Frustrating spins 1/2 on a polyhedron of 3 triangles, 3 quadrilaterals, 3 pentagons and 1 hexagon

All 13 sites have spin s = 1/2. H = Σ J Sᵢ·Sⱼ over 21 bonds:
J = 1 on 1–3, 2–3, 3–4, 3–6, 4–5, 4–9, 5–6, 5–8, 6–7, 7–8, 7–12, 7–13, 8–9, 9–10, 9–11
J = x on 1–2, 1–10, 2–13, 10–11, 11–12, 12–13
As x rises from 0, bound the first point x* at which the ground state's total spin changes.

Bounds are rounded outwards (lower ones down, upper ones up), and the intercepts and slopes of the states' lines are rounded up. Percentages come from the printed bounds.

Write H = A + xB. For x ≤ 0, Lieb–Mattis applies to the sublattices {1,2,4,6,8,10,11,12,13} and {3,5,7,9}, of spins 9×1/2 = 9/2 and 4×1/2 = 2, so S = 5/2. Let E be the lowest energy with S = 5/2, and F that of the other 6 sectors. Certified diagonalization (0.2 s) gives, at x = 0:
S | multiplets | energy ≥ | slope ⟨B⟩ ≤
1/2 | 429 | −4.970 | 0.265
3/2 | 572 | −5.278 | 0.612
5/2 | 429 | −5.507 | 1.351
7/2 | 208 | −4.021 | 1.420
9/2 | 65 | −1.978 | 1.486
11/2 | 12 | 0.661 | 1.501
The one sector left out has energy ≥ 3.749.

Split B into solvable pieces, with S(…) summing spins:
  0.5 S₁·S(2,10) ≥ −0.5×(1/2)×(1 + 1) = −0.5; likewise S₂·S(1,13), S₁₀·S(1,11), S₁₁·S(10,12), S₁₂·S(11,13) and S₁₃·S(2,12)
Pairs in several pieces get their full J: 2×0.5 = 1 on 1–2, 1–10 (and pairs equivalent by symmetry). So B ≥ −6×0.5 = −3. By Weyl, F ≥ −5.278 − 3x while E's state at x = 0 gives E ≤ −5.506 + 1.351x, so x* ≥ 0.228/4.351 ≥ 0.0524.

E and F are concave, so they lie above their chords and below their states' lines ⟨A⟩ + x⟨B⟩. The spin holds while one of E's lines is under F's chords, and has changed once one of F's lines is under E's chords. A coarse scan first finds the spin changed at x = 0.5, so start there.
x = 0.5: E ≥ −4.851 with line −5.482 + 1.266x, and F ≥ −5.449 (S = 1/2) with line −4.451 − 1.994x.
  −5.506 + 1.351x minus F's chord is −0.228 at 0 and 0.6185 at 0.5, so x* ≥ 0.5×0.228/0.8465 ≥ 0.13.
  −4.451 − 1.994x minus E's chord is 1.056 at 0 and −0.597 at 0.5, so x* ≤ 0.5×1.056/1.653 ≤ 0.32.
x = 0.2: E ≥ −5.24 with line −5.504 + 1.325x, and F ≥ −5.183 (S = 3/2) with line −5.245 + 0.32x.
  [0, 0.2] is safe: at worst, at 0.2, −5.239 < −5.183.
  −5.504 + 1.325x minus F's chord is −0.056 at 0.2 and 0.6075 at 0.5, so x* ≥ 0.2 + 0.3×0.056/0.6635 ≥ 0.225.
  −5.245 + 0.32x minus E's chord is 0.059 at 0.2 and −0.234 at 0.5, so x* ≤ 0.2 + 0.3×0.059/0.293 ≤ 0.261.
x = 0.28: E ≥ −5.134 with line −5.501 + 1.312x, and F ≥ −5.162 (S = 3/2) with line −5.215 + 0.192x.
  −5.501 + 1.312x minus F's chord is −0.0556 at 0.2 and 0.02836 at 0.28, so x* ≥ 0.2 + 0.08×0.0556/0.08396 ≥ 0.2529.
  −5.215 + 0.192x minus E's chord is 0.0634 at 0.2 and −0.02724 at 0.28, so x* ≤ 0.2 + 0.08×0.0634/0.09064 ≤ 0.2560.
x = 0.255: E ≥ −5.1667 with line −5.5022 + 1.3158x, and F ≥ −5.167 (S = 3/2) with line −5.2256 + 0.2302x.
  −5.5022 + 1.3158x minus F's chord is −0.05604 at 0.2 and 0.000329 at 0.255, so x* ≥ 0.2 + 0.055×0.05604/0.056369 ≥ 0.2546.
  −5.2256 + 0.2302x minus E's chord is 0.06044 at 0.2 and −0.000199 at 0.255, so x* ≤ 0.2 + 0.055×0.06044/0.060639 ≤ 0.2549.

So 0.2546 ≤ x* ≤ 0.2549. The width is 0.12% of the lower end, and Weyl's bound reached 21% of that end. To first order in x, S = 3/2 would cross at (−5.278 + 5.507)/(1.351 − 0.612) ≈ 0.310. Classical spins start to cant near 0.236. Further diagonalization finds a ground state with S = 3/2 at x = 0.256; S = 1/2 at x = 0.5, 1, 1.5, 2, 3, 5 and 10.